Weighted cluster bounds for the Hubbard model of polypyrrole

An infinite chain of C4H3N units is modelled by one π orbital on each of the sites A, B, C, D (carbon); E (NH). Each cell's bonds, with the far end's cell offset in brackets, are of four types:
  α: A–B, C–D, with t = 2.6
  β: B–C, with t = 2.2
  γ: D–A(1), with t = 2.2
  δ: A–E, D–E, with t = 2.1
Coordination numbers are 3 for A and D, and 2 for B, C and E.

  H = −Σ_bonds t T_ij + Σ_sites [(U/2) q_i² + ε q_i],

with T_ij = Σ_σ (c†_iσ c_jσ + h.c.) and q_i = n_i − Z_i. Here U = 4; ε = 0, Z = 1 on A, B, C and D; ε = −1, Z = 2 on E. Energies are in eV. There are n = 11/10 electrons per site, or 11/2 per cell (the neutral chain has 6 per cell, so it is doped), and e is the ground-state energy per site. How well do clusters of 2 to 7 sites, and stars, bound e from below?

Bounds are rounded outwards (lower ones down, upper ones up), and levels are rounded down unless marked “about”. Unless stated otherwise, gaps and percentages come from the printed numbers.

Single bonds. Sharing each site's terms equally among its bonds writes H − μ Σ q_i, with μ = 3, as a sum of two-site operators h.
  α, 2 per cell (1 = A, 2 = B): h = −2.6 T_12 + (2/3) q_1² + q_2² − q_1 − 1.5 q_2. With N = 0 to 4 electrons the lowest levels are 25/6, −0.5499, −4.4503, −3.0181 and −5/6.
  β, 1 per cell (1 = B, 2 = C): h = −2.2 T_12 + (q_1² + q_2²) − 1.5(q_1 + q_2). The levels are 5, 0.3, 1 − 0.2√509 ≥ −3.5123, −2.7 and −1.
  γ, 1 per cell (1 = D, 2 = A): h = −2.2 T_12 + (2/3)(q_1² + q_2²) − (q_1 + q_2). The levels are 10/3, −8/15, 2/3 − (2/15)√1114 ≥ −3.7836, −38/15 and −2/3.
  δ, 2 per cell (1 = A, 2 = E): h = −2.1 T_12 + (2/3) q_1² + q_2² − q_1 − 2 q_2. The levels are 29/3, 3.6523, −1.1419, −1.1542 and −1/3.
A cell has ⟨Σ q_i⟩ = −0.5, so e ≥ [2 × (−4.4503) − 3.5123 − 3.7836 + 2 × (−1.1542) − 3 × 0.5]/5 ≥ −4.0010.

Stars. Give each site its own terms, with μ = −0.5, and half of each of its bonds. Its neighbours then enter through a single orbital 2, with hopping ½√(Σt²).
  A and D: Σt² = 2.6² + 2.2² + 2.1², so h = −√4.0025 T_12 + 2 q_1² + 0.5 q_1, with lowest levels 1.5, 0.75 − 0.05√1826 ≥ −1.3866, −3.1428, 1.25 − 0.05√2226 ≥ −1.1091 and 2.5 for N = 0 to 4.
  B and C: Σt² = 2.6² + 2.2², so h = −√2.9 T_12 + 2 q_1² + 0.5 q_1, with lowest levels 1.5, 0.75 − 0.05√1385 ≥ −1.1108, −2.5694, 1.25 − 0.05√1785 ≥ −0.8625 and 2.5 for N = 0 to 4.
  E: Σt² = 2 × 2.1², so h = −√2.205 T_12 + 2 q_1² − 0.5 q_1, with lowest levels 9, 2.1768, −1.3057, 1.25 − 0.05√1507 ≥ −0.6911 and 0 for N = 0 to 4.
So e ≥ [2 × (−3.1428) + 2 × (−2.5694) − 1.3057 + 0.5 × 0.5]/5 ≥ −2.4961.

Upper bounds come from trial states. Uncorrelated sites, filled at random so as to minimize just the on-site terms, have energy 0.2. A Hartree–Fock state with no appreciable local spins and about equal densities on equivalent sites gives e ≤ −1.9956. Matrix-product states of bond dimension 16, 40 and 100 give e ≤ −2.0341, −2.0698 and −2.0770. A gap is the distance from a lower bound to −2.0770, relative to the energy 0.2 + 2.0770 = 2.2770 gained over the uncorrelated sites.

Anderson's clusters. Averaging a ground state over the lattice's symmetries keeps its energy and gives equivalent terms equal means. The equivalent sites are A ~ D and B ~ C. So if a cluster operator h has the same total coefficient, for each type of term, as one cell of H − μ Σ q_i, then 5e + 0.5μ = ⟨h⟩, which is at least the lowest level λ of h over all sectors of particle number and Sᶻ. Each bound has its own best μ, and a cluster's means refer to a mixture of the lowest states of h with the right density. Several clusters (I, II, …) may share h, and then their λ add. In equal sharing, each of them counts once for every symmetric copy that it has per cell. The table gives the lower bound on e when each total is shared equally, and when the shares are optimized. Sites are named by position, so B1 is site B of cell 1.
row | sites | shape | bonds | largest sector | equal weights | optimized | gap | seconds
(a) | A0 B0 C0; D0 E0 A1; C0 D0 A1 | path; path; path | 1α 1β; 1γ 1δ; 1α 1γ | 9 | −3.0801 | −2.8652 | 35% | 0.4
(b) | A0 B0 C0; D0 E0 A1; A0 D0 E0 | path; path; path | 1α 1β; 1γ 1δ; 2δ | 9 | −3.1159 | −2.9084 | 37% | 0.5
(c) | C0 D0 E0 A1; A0 B0 C0 D0; A0 B0 D0 E0 | star; path; path | 1α 1γ 1δ; 2α 1β; 1α 2δ | 36 | −2.7687 | −2.4334 | 16% | 0.8
(d) | B0 C0 D0 E0 A1; A0 B0 C0 D0 E0 | tree; 5-ring | 1α 1β 1γ 1δ; 2α 1β 2δ | 100 | −2.4616 | −2.3158 | 10% | 0.8
(e) | A0 B0 C0 D0 E0 A1 | 5-ring, one dangling site | 2α 1β 1γ 2δ | 400 | −2.3117 | −2.2437 | 7.3% | 0.9
(f) | A0 B0 C0 D0 E0 A1 B1 | 5-ring, two dangling sites | 3α 1β 1γ 2δ | 1225 | −2.3253 | −2.2223 | 6.4% | 3
(g) | D0 A1 B1 C1 D1 E1 A2 | 5-ring, two dangling sites | 2α 1β 2γ 2δ | 1225 | −2.2360 | −2.1910 | 5.0% | 1
With equal weights (f) loses to some smaller cluster.

Number the sites as listed, from 1. Row (a) has bonds α 12, β 23 in I, γ 13, δ 12 in II and α 12, γ 23 in III. Its optimized weights, at μ = 0.48, round to
  h on I = −3.37 T_12 − 2.2 T_23 + 0.46 q_1² + 3.48 q_2² − 0.08 q_3² + 0.19 q_1 − 0.69 q_2 − 0.07 q_3.
  h on II = −1.01 T_13 − 4.2 T_12 + 2.13 q_1² + 0.11 q_3² + 2 q_2² − 1.48 q_2 − 1.81 q_1 + 0.41 q_3.
  h on III = −1.83 T_12 − 1.19 T_23 + 1.39 q_2² − 0.09 q_3² + 0.6 q_1² + 0.2 q_2 + 0.05 q_3 − 0.2 q_1.
With 0, 1, 2, … electrons the lowest levels are about 4.43, −2.24, −6.358, −6.361, −6.368, −2.52, 3.29 on I; 14.60, 4.30, −3.97, −4.200, −4.198, −2.45, 0.84 on II; 1.85, −1.24, −3.519, −3.525, −3.528, −1.26, 1.95 on III. The proved minima give e ≥ [−6.3685 − 4.1996 − 3.5277 − 0.48 × 0.5]/5 ≥ −2.8672. A separate certificate, not shown, has less rounded coefficients, and its own minima over all particle numbers give −2.8652.

Row (d) has bonds α 23, β 12, γ 35, δ 34 in I and α 12 34, β 23, δ 15 45 in II. Its optimized weights, at μ = −1.25, round to
  h on I = −2.65 T_23 − 0.59 T_12 − 2.2 T_35 − 1.87 T_34 + 2.54 q_3² + 0.35 q_5² + 0.16 q_1² + 1.2 q_2² + 0.69 q_4² + 0.32 q_4 + 0.96 q_3 + 0.38 q_5 + 0.16 q_1 + 0.34 q_2.
  h on II = −2.55(T_12 + T_34)/2 − 1.61 T_23 − 2.33(T_15 + T_45)/2 + 1.11(q_1² + q_4²)/2 + 2.64(q_2² + q_3²)/2 + 1.31 q_5² − 0.07 q_5 + 1.16(q_1 + q_4)/2 + 2(q_2 + q_3)/2.
The levels are about 4.53, −0.65, −4.67, −5.90, −6.47, −6.640, −6.643, −5.95, −4.94, −0.27, 6.09 on I; 5.97, 1.31, −2.05, −3.96, −5.20, −5.564, −5.561, −3.51, −1.17, 2.49, 6.91 on II. The proved minima give e ≥ [−6.6431 − 5.5636 + 1.25 × 0.5]/5 ≥ −2.3164. A separate certificate with less rounded coefficients gives −2.3158.

Row (e) has bonds α 12 34, β 23, γ 46, δ 15 45. Its optimized weights, at μ = −0.47, round to
  h = −1.4 T_12 − 3.8 T_34 − 2.2 T_23 − 2.2 T_46 − 1.32 T_15 − 2.88 T_45 + 0.66 q_1² + 2.96 q_4² + 0.38 q_6² + 1.51 q_2² + 2.49 q_3² + 2 q_5² − 0.53 q_5 + 0.07 q_1 + 1.05 q_4 − 0.18 q_6 + 0.39 q_2 + 0.55 q_3.
The levels are about 15.18, 6.33, −1.23, −5.16, −7.89, −9.93, −11.454, −11.453, −11.04, −8.47, −5.22, 1.43, 9.88. The proved minimum gives e ≥ [−11.4540 + 0.47 × 0.5]/5 = −2.2438. A separate certificate with less rounded coefficients gives −2.2437.

Row (g) has bonds α 23 45, β 34, γ 12 57, δ 26 56. In its certificate, at μ = −1.05, h is the sum over rows of the coefficient times the average of the operators.
operators | equal share | mean at equal shares (uncertified) | optimized coefficient, rounded
q_i² on A and D, total 4:
  q_1², q_7² | 1/2 | 0.28 | 0.25
  q_2², q_5² | 1/2 | 0.44 | 3.75
q_i on A and D, total 2.1:
  q_1, q_7 | 1/2 | −0.17 | 0.2
  q_2, q_5 | 1/2 | −0.02 | 1.9
The terms that leave no choice add −5.2(T_23 + T_45)/2 − 2.2 T_34 − 2.2(T_12 + T_57)/2 − 4.2(T_26 + T_56)/2 + 4(q_3² + q_4²)/2 + 2 q_6² + 0.05 q_6 + 2.1(q_3 + q_4)/2.
The levels are about 11.70, 4.02, −2.31, −5.57, −8.03, −9.89, −11.38, −11.480, −11.478, −10.84, −10.10, −5.90, −0.94, 5.24, 12.20. The proved minimum gives e ≥ [−11.4803 + 1.05 × 0.5]/5 ≥ −2.1911. A separate certificate with less rounded coefficients gives −2.1910. Equal weights let ⟨q_2²⟩ exceed ⟨q_1²⟩ by 0.16, and the optimum brings both to about 0.42.

Reweighting (g) gains 0.0450, or 28% of its gap at equal weights. By the unrounded bounds of separate runs, reweighting only q_i² gives 54% of that gain and only q_i gives 21%.

The gap 0.1140 of (g) splits among the terms of H by the difference of their uncertified means:
term | coefficient per site | mean in the bound | in the best trial state | part of the gap
T_ij on α bonds | −1.04 | 1.2449 | 1.2082 | 0.0382
T_ij on β bonds | −0.44 | 1.2383 | 1.2465 | −0.0036
T_ij on γ bonds | −0.44 | 1.0703 | 0.9262 | 0.0634
T_ij on δ bonds | −0.84 | 0.8499 | 0.8264 | 0.0197
q_i² on E | 0.4 | 0.3235 | 0.3171 | −0.0026
Three smaller terms, not listed, make up −0.0013. These approximate parts add up to 0.1138.

Result: −2.1910 ≤ e ≤ −2.0770 eV, a gap of 5.0%. The lower bound comes from the separate certificate for row (g). The best mean-field energy found, −1.9956, is too high by 0.0814 to 0.1954.